The spinless Salpeter equation for two quarks of mass 5 GeV in a Song–Lin-type potential

In the continuum in three dimensions (ħ = c = 1, r in GeV⁻¹), H = 2√(p² + 25) + V(r), with V = −0.6/√r + 0.5√r. Bound the lowest level E for ℓ = 0, 1 and 2. Gaps are relative to the kinetic energy, without the rest mass.

Bounds are rounded outwards (lower ones down, upper ones up). Gaps and other percentages come from the printed numbers.

Two local substitutes for the root give lower bounds. One is Herbst's inequality, which in the sector ℓ is |p| ≥ C/r with C = 2Γ(ℓ/2 + 1)²/Γ(ℓ/2 + ½)². It's applied after √(p² + 25) ≥ s|p| + 5√(1 − s²) for any s in [0, 1]. The other uses that the square root is operator monotone: for any φ(r), 25 + p² ≥ M = 25 + φ′ + (2ℓ + 2)φ/r − φ², so H ≥ V + 2√M if M ≥ 0. From above, the root lies below each tangent (25 + p² + μ²)/(2μ), which gives a Schrödinger operator, and Ritz's method can take it exactly in momentum space. All bounds are proved in interval arithmetic. Brackets show the gap to the best bound on the other side.

For ℓ = 0, where the kinetic energy is about 0.295 (uncertified):
- With C = 2/π and s = 0.25, V + 0.5C/r ≥ 0.1403, with its minimum at r ≈ 0.54, and the mass adds about 9.6825, so E ≥ 9.822 (122%).
- φ = 1.2 gives M = 2.4/r + 23.56 and E ≥ 10.083 (33%), tightest at r ≈ 0.84.
- φ = 2.5 − 3.945/(2 + r) gives M = 5/r + 18.75 − 7.89/(r(2 + r)) + 19.725/(2 + r) − 11.618025/(2 + r)² and E ≥ 10.1755 (1.9%), tightest at r ≈ 0.59 and 1.7.
- The best φ solves a Klein–Gordon problem: a validated node count shows 25 + p² ≥ max(10.18094 − V, 0)²/4, so E ≥ 10.18094 (0.10%).
- The nonrelativistic tangent μ = 5 adds 10 to the level of p²/5 + V, at most 0.190084, so E ≤ 10.19009 (3.1%).
- The tangent μ = 5.14 adds about 10.003813 to the level of p²/5.14 + V, at most 0.182199, so E ≤ 10.18602 (1.7%).
- The radial function e^(−1.3r) has ⟨V⟩ = −93√65 √π/10400 ≈ −0.127785 and ⟨p²⟩ = 1.69, so Jensen's inequality would put its kinetic term below 10.332474. Its momentum density, ∝ p²/(p² + 1.69)⁴, gives about 10.320668, so E ≤ 10.19289 (4.1%).
- Polynomials of 4, 6 and 8 terms times e^(−2.5r) give E ≤ 10.1812410, 10.1812376 and 10.1812375 (3.0 s).
So 10.18094 ≤ E ≤ 10.1812375, a gap of 0.10%. The last Ritz step gained under 0.1% of that.

For ℓ = 1, where the kinetic energy is about 0.292 (uncertified):
- With C = π/2 and s = 0.24, V + 0.48C/r ≥ 0.6229, with its minimum at r ≈ 1.4, and the mass adds about 9.7077, so E ≥ 10.330 (66%).
- φ = 1.2 gives M = 4.8/r + 23.56 and E ≥ 10.464 (20%), tightest at r ≈ 1.7.
- φ = 1.72 − 1.354e^(−0.5r) gives M = 6.88/r + 22.0416 − 5.416e^(−0.5r)/r + 5.33476e^(−0.5r) − 1.833316e^(−r) and E ≥ 10.5198 (1.0%), tightest at r ≈ 0.84 and 2.2.
- The best φ gives E ≥ 10.522677 (0.019%).
- The nonrelativistic tangent μ = 5 adds 10 to the level of p²/5 + V, at most 0.5292610, so E ≤ 10.529261 (2.3%).
- The tangent μ = 5.14 adds about 10.0038132 to the level of p²/5.14 + V, at most 0.5213707, so E ≤ 10.525184 (0.86%).
- The radial function r e^(−1.2r) has ⟨V⟩ = 189√15 √π/5120 ≈ 0.2534034 and ⟨p²⟩ = 1.44, so Jensen's inequality would put its kinetic term below 10.2839682. Its momentum density, ∝ p⁴/(p² + 1.44)⁶, gives about 10.2796151, so E ≤ 10.533019 (3.5%).
- Polynomials of 4, 6 and 8 terms times r e^(−2r) give E ≤ 10.52278829, 10.52273420 and 10.52273389 (3.0 s).
So 10.522677 ≤ E ≤ 10.52273389, a gap of 0.019%. The last Ritz step gained 0.54% of that.

For ℓ = 2, where the kinetic energy is about 0.304 (uncertified):
- With C = 8/π and s = 0.24, V + 0.48C/r ≥ 0.8924, with its minimum at r ≈ 2.1, and the mass adds about 9.7077, so E ≥ 10.600 (46%).
- φ = 1.2 gives M = 7.2/r + 23.56 and E ≥ 10.694 (15%), tightest at r ≈ 2.4.
- φ = 0.365 + 2.498r/(5 + r) gives M = 2.19/r + 24.866775 + 17.486/(5 + r) − 1.82354r/(5 + r) − 2.498r/(5 + r)² − 6.240004r²/(5 + r)² and E ≥ 10.73789 (0.20%), tightest at r ≈ 1.8 and 3.6.
- The best φ gives E ≥ 10.738469 (0.0092%).
- The nonrelativistic tangent μ = 5 adds 10 to the level of p²/5 + V, at most 0.7447528, so E ≤ 10.744753 (2.1%).
- The tangent μ = 5.15 adds about 10.0043689 to the level of p²/5.15 + V, at most 0.7359232, so E ≤ 10.740293 (0.60%).
- The radial function r² e^(−1.3r) has ⟨V⟩ ≈ 0.4190704 and ⟨p²⟩ = 1.69, so Jensen's inequality would put its kinetic term below 10.3324731. Its momentum density, ∝ p⁶/(p² + 1.69)⁸, gives about 10.3287008, so E ≤ 10.747772 (3.1%).
- Polynomials of 4, 6 and 8 terms times r² e^(−2.5r) give E ≤ 10.74015258, 10.73849702 and 10.73849684 (3.2 s).
So 10.738469 ≤ E ≤ 10.73849684, a gap of 0.0092%. The last Ritz step gained 0.65% of that.

The step from ℓ = 0 to ℓ = 1 is therefore between 0.34143 and 0.34180 GeV.